3-state Potts model on the maple-leaf lattice, with J₁, J₁′, J₁″ and J₂

The infinite maple-leaf lattice consists of the integer points (x, y) with x + 3y not divisible by 7, with metric R² = x² + xy + y². Each site has one of 3 colours s, and H = Σ J δ(sᵢ, sⱼ), counting each pair once, with couplings labelled by symmetry class.

class | R² | example | pairs per site
1 | 1 | (1,0) to (2,0) | 1
1′ | 1 | (1,0) to (0,1) | 1
1″ | 1 | (0,1) to (1,1) | 1/2
2 | 3 | (−1,0) to (0,1) | 1

Bound the ground-state energy per site, E₀, for (J₁, J₁′, J₁″, J₂) = (−3, 1, −3, 1) and (−6, −5, 5, 2).

With spatial averages P = ⟨δ(sᵢ, sⱼ)⟩, the energy per site is E = J₁P₁ + J₁′P₁′ + (1/2)J₁″P₁″ + J₂P₂. An inequality that holds in every state of a small cluster can be averaged over all the cluster's symmetry images. That makes it a linear constraint on these moments in any configuration, periodic or not. Below, a, b, c, … are the values on a cluster's sites, in order, and brackets give the classes of their pairs. Each step adds a constraint that the last optimum violates, and minimizes E again. The steps were picked from a wider search, with the final certificate known.

For (−3, 1, −3, 1), E = −3P₁ + P₁′ − (3/2)P₁″ + P₂. Term by term, E ≥ −9/2 at the moments (P₁, P₁′, P₁″, P₂) = (1, 0, 1, 0).
On the equilateral triangle a (1,0), b (0,1), c (1,1) [ac in class 1; ab in 1′; bc in 1″], weights 1, 1, −1 give ⟨Σ N²⟩ = 3 − 2P₁ + 2P₁′ − 2P₁″ ≥ 1, or L₁ = 1 − P₁ + P₁′ − P₁″ ≥ 0. Here N is the total weight of the sites of one colour, and 3 integers with a given sum have the least Σ N² when as equal as possible. It was −1 at the last optimum; now linear programming gives E ≥ −7/2 at (1, 1, 1, 0).
On the triangle a (1,0), b (−1,1), c (0,1) [ac, bc in 1′; ab in 2], weights 1, 1, −1 give ⟨Σ N²⟩ = 3 − 4P₁′ + 2P₂ ≥ 1, or L₂ = 1 − 2P₁′ + P₂ ≥ 0. It was −1; now E ≥ −13/4 at (1, 1/2, 1/2, 0).
On (2,0), (0,1), (1,1) [ac in 1; bc in 1″; ab in a further class 2′, with R² = 3], weights 1, 1, −1 give ⟨Σ N²⟩ = 3 − 2P₁ − 2P₁″ + 2P₂′ ≥ 1, or 1 − P₁ − P₁″ + P₂′ ≥ 0. On (0,1), (2,1), (0,2) [ac in 1; bc in 2; ab in a further class 3′, with R² = 4], weights −1, 1, 1 give ⟨Σ N²⟩ = 3 − 2P₁ + 2P₂ − 2P₃′ ≥ 1, or 1 − P₁ + P₂ − P₃′ ≥ 0. On a (2,−1), b (1,0), c (0,1), d (2,1) [bc in 1′; ab in 1″; bd in 2′; ac, ad, cd in 3′], weights 1, −1, 1, 1 give ⟨Σ N²⟩ = 4 − 2P₁′ − 2P₁″ − 2P₂′ + 6P₃′ ≥ 1+1, or 1 − P₁′ − P₁″ − P₂′ + 3P₃′ ≥ 0. Adding these three with weights 1, 3 and 1 cancels P₂′ and P₃′ and leaves L₃ = 5 − 4P₁ − P₁′ − 2P₁″ + 3P₂ ≥ 0. It was −1/2; now E ≥ −19/6 at (1, 1/3, 1/3, 0).
The certificate is E + 19/6 = (7/6)L₁ + (1/6)L₃ + (7/6)(1 − P₁) + (1/2)P₂, in which no term is negative. From above, a search of periodic cells suggests colour 1 where x − 4y ≡ 1, 2, 3, 18, 19, 20 mod 21; colour 2 for 11, 12, 13, 15, 16, 17; otherwise colour 3 (18-site cell). Per cell 18 of 18, 6 of 18, 3 of 9 and 0 of 18 pairs are alike, which matches the optimum, so E₀ = −19/6.
Relative to the ordering energy (a uniformly random configuration’s energy minus this one’s), −5/6 + 19/6 = 7/3, the gap went 57%, 14%, 3.6%, 0, and dropping one constraint reopens it to 43% (L₁) or 3.6% (L₃). For general couplings the multipliers are (4J₁′ − J₁″)/6 on L₁, (−2J₁′ − J₁″)/6 on L₃, (4J₁′ + 5J₁″ − 6J₁)/6 on (1 − P₁) and (2J₁′ + J₁″ + 2J₂)/2 on P₂. Varying J₁″ alone, the proof holds for −4 ≤ J₁″ ≤ −2. Below −4 the structure is beaten by colour 1 where 2x − y ≡ 1, 2, 3, 4, 5, 6 mod 14; otherwise colour 2 (12-site cell), with moments (1, 2/3, 2/3, 1/3).

For (−6, −5, 5, 2), E = −6P₁ − 5P₁′ + (5/2)P₁″ + 2P₂. With L₁ to L₃, E ≥ −9 at (1, 1, 0, 1).
On the sites of L₁, weights −1, 1, 1 give ⟨Σ N²⟩ = 3 − 2P₁ − 2P₁′ + 2P₁″ ≥ 1, or L₄ = 1 − P₁ − P₁′ + P₁″ ≥ 0. It was −1; now E ≥ −7 at (1, 2/3, 2/3, 1/3).
The certificate is E + 7 = (1/2)L₂ + (1/2)L₃ + (7/2)L₄ + (1/2)(1 − P₁). Take colour 1 where 2x − y ≡ 1, 2, 3, 4, 5, 6 mod 14; otherwise colour 2 (12-site cell). Per cell 12 of 12, 8 of 12, 4 of 6 and 4 of 12 pairs are alike, which matches the optimum, so E₀ = −7.
Relative to the ordering energy, −13/6 + 7 = 29/6, the gap went 41%, 0, and dropping one constraint reopens it to 6.9% (L₂), 5.2% (L₃) or 41% (L₄). The simpler choice of colour 1 everywhere has moments (1, 1, 1, 1), so the certificate's nonzero term is L₃ = 1, and it lies (1/2)·1 = 1/2 above the lower bound.

The searches whose results were kept took 0.03 s, with candidate clusters and inequalities already listed.